Sharing out the kinetic energy in H₇⁶⁺ as a piece of the triangular lattice

Nuclei 1–7, each of charge 1, are fixed in the xy plane at (0,0), (1,1), (1,3), (2,2), (3,1), (3,3) and (4,4), with x in units of 0.4 and y in units of 0.4√3. An electron in ℝ³, at distances r₁, …, r₇ from them, has H = −½Δ − 1/r₁ − … − 1/r₇ in atomic units. How well do fragments of fewer than 7 nuclei bound its ground energy E from below?

Bounds are rounded outwards (lower ones down, upper ones up). Gaps, and the percentages of them closed, come from the printed bounds.

The point group C₂h makes the sites within {1,7}, {2,6} and {3,5} equivalent. The distances are
site | to 1 | to 2 | to 3 | to 4 | to 5 | to 6 | to 7
1 | 0 | 0.8 | 2.12 | 1.6 | 1.39 | 2.4 | 3.2
2 | 0.8 | 0 | 1.39 | 0.8 | 0.8 | 1.6 | 2.4
3 | 2.12 | 1.39 | 0 | 0.8 | 1.6 | 0.8 | 1.39
4 | 1.6 | 0.8 | 0.8 | 0 | 0.8 | 0.8 | 1.6

If H is an average of Hamiltonians with charges on fewer sites, E is at least the average of their ground energies, since H's ground state is a trial state for each of these fragments. If each fragment's weight is shared among its images under C₂h, it's enough to match the total charges 2 on {1,7}, 2 on {2,6}, 2 on {3,5} and 1 on {4}. Single atoms do best with charge 7 each and the weights 2/7, 2/7, 2/7 and 1/7, which gives E ≥ −24.5. For more sites, a search with linear programs picks weights, and charges in steps of 0.5. Beyond pairs it skips some sets of sites, favouring the most spread out. Pairs are certified in spheroidal coordinates, larger fragments by Birman–Schwinger.

With nearest-neighbour pairs:
−½Δ − 4/r₁ − 3/r₂ (sites 0.8 apart) ≥ −12.09, weight 1/2
−½Δ − 3/r₂ − 4/r₅ (sites 0.8 apart) ≥ −12.09, weight 1/6
−½Δ − 4/r₃ − 3/r₄ (sites 0.8 apart) ≥ −12.09, weight 1/3
The charges add up: (1/2)(4) = 2 on {1,7}; (1/2)(3) + (1/6)(3) = 2 on {2,6}; (1/6)(4) + (1/3)(4) = 2 on {3,5}; (1/3)(3) = 1 on {4}. So E ≥ −(1/2)(12.09) − (1/6)(12.09) − (1/3)(12.09) ≥ −12.09.

With all pairs:
−½Δ − 3.5/r₁ − 3.5/r₄ (sites 1.6 apart) ≥ −8.51, weight 2/7
−½Δ − 3.5/r₁ − 3.5/r₆ (sites 2.4 apart) ≥ −7.61, weight 2/7
−½Δ − 3.5/r₂ − 3.5/r₆ (sites 1.6 apart) ≥ −8.51, weight 1/7
−½Δ − 3.5/r₃ − 3.5/r₅ (sites 1.6 apart) ≥ −8.51, weight 2/7
The charges add up: (2/7)(3.5) + (2/7)(3.5) = 2 on {1,7}; (2/7)(3.5) + (1/7)(7) = 2 on {2,6}; (2/7)(7) = 2 on {3,5}; (2/7)(3.5) = 1 on {4}. So E ≥ −(2/7)(8.51) − (2/7)(7.61) − (1/7)(8.51) − (2/7)(8.51) ≥ −8.26.

With triples:
−½Δ − 2/r₁ − 2.5/r₃ − 2/r₅ (sites 2.12, 1.39, 1.6 apart) ≥ −5.59, weight 87/527
−½Δ − 2.5/r₁ − 2.5/r₄ − 2.5/r₇ (sites 1.6, 3.2, 1.6 apart) ≥ −6.36, weight 176/527
−½Δ − 2.5/r₂ − 1.5/r₃ − 2/r₆ (sites 1.39, 1.6, 0.8 apart) ≥ −5.97, weight 79/527
−½Δ − 3/r₂ − 2/r₃ − 2.5/r₆ ≥ −8.17, weight 127/527
−½Δ − 2.5/r₃ − 1.5/r₄ − 2.5/r₅ (sites 0.8, 1.6, 0.8 apart) ≥ −7.37, weight 58/527
The charges add up: (87/527)(2) + (176/527)(5) = 2 on {1,7}; (79/527)(4.5) + (127/527)(5.5) = 2 on {2,6}; (87/527)(4.5) + (79/527)(1.5) + (127/527)(2) + (58/527)(5) = 2 on {3,5}; (176/527)(2.5) + (58/527)(1.5) = 1 on {4}. So E ≥ −(87/527)(5.59) − (176/527)(6.36) − (79/527)(5.97) − (127/527)(8.17) − (58/527)(7.37) ≥ −6.73.

With quadruples:
−½Δ − 1/r₁ − 2/r₂ − 1.5/r₃ − 2/r₆ (sites 0.8, 2.12, 2.4, 1.39, 1.6, 0.8 apart) ≥ −6.00, weight 7/23
−½Δ − 2/r₁ − 2/r₃ − 1.5/r₄ − 1.5/r₅ (sites 2.12, 1.6, 1.39, 0.8, 1.6, 0.8 apart) ≥ −6.55, weight 2/23
−½Δ − 2.5/r₁ − 2/r₃ − 2/r₄ − 1.5/r₅ ≥ −7.90, weight 5/23
−½Δ − 2.5/r₁ − 1/r₃ − 2/r₄ − 2/r₇ (sites 2.12, 1.6, 3.2, 0.8, 1.39, 1.6 apart) ≥ −6.14, weight 5/23
−½Δ − 2.5/r₂ − 1.5/r₃ − 2/r₆ (sites 1.39, 1.6, 0.8 apart) ≥ −5.97, weight 4/23
The charges add up: (7/23)(1) + (2/23)(2) + (5/23)(2.5) + (5/23)(4.5) = 2 on {1,7}; (7/23)(4) + (4/23)(4.5) = 2 on {2,6}; (7/23)(1.5) + (2/23)(3.5) + (5/23)(3.5) + (5/23)(1) + (4/23)(1.5) = 2 on {3,5}; (2/23)(1.5) + (5/23)(2) + (5/23)(2) = 1 on {4}. So E ≥ −(7/23)(6.00) − (2/23)(6.55) − (5/23)(7.90) − (5/23)(6.14) − (4/23)(5.97) ≥ −6.49.

All 7 nuclei together, with 12 Sturmian shells each, give −6.0470 ≤ E ≤ −6.0424 in 1.5 s. Gaps are measured from −6.0424.
fragments | site sets tried | lower | gap/(−E) | previous gap closed | added time
atoms | 4 | −24.5 | 305% | – | –
nearest-neighbour pairs | 4 | −12.09 | 100% | 67% | 0.3 s
all pairs | 12 | −8.26 | 37% | 63% | 0.2 s
triples | 13 | −6.73 | 11% | 69% | 7.2 s
quadruples | 9 | −6.49 | 7.4% | 35% | 22 s

By weight, the chosen pairs are 1.83 apart, against 1.46 over all 21 pairs. Searching again without one pair and its equivalents takes −8.26 to −8.86 for {1,4}, −8.46 for {3,5}, −8.39 for {2,6} and −8.32 for {1,6}. The pair bound lets each fragment choose its own state, with these uncertified moments:
state | ⟨−½Δ⟩ | ⟨1/r⟩ at 1,7 | ⟨1/r⟩ at 2,6 | ⟨1/r⟩ at 3,5 | ⟨1/r⟩ at 4
{1,4}, charges 3.5, 3.5 | 5.53 | 2.01 | – | – | 2.01
{1,6}, charges 3.5, 3.5 | 6.00 | 1.94 | 1.94 | – | –
{2,6}, charges 3.5, 3.5 | 5.53 | – | 2.01 | – | –
{3,5}, charges 3.5, 3.5 | 5.53 | – | – | 2.01 | –
all 7 | 1.8 | 0.667 | 1.22 | 1.17 | 1.71
On average they pay 5.66 of kinetic energy for 13.9 of attraction, where the real state pays 1.8 for 7.8.

The nuclei repel by at least 17.47, so the −12.09 from nearest-neighbour pairs, unlike the atoms' bound, puts this geometry above −0.5, the energy of hydrogen and 6 distant bare nuclei.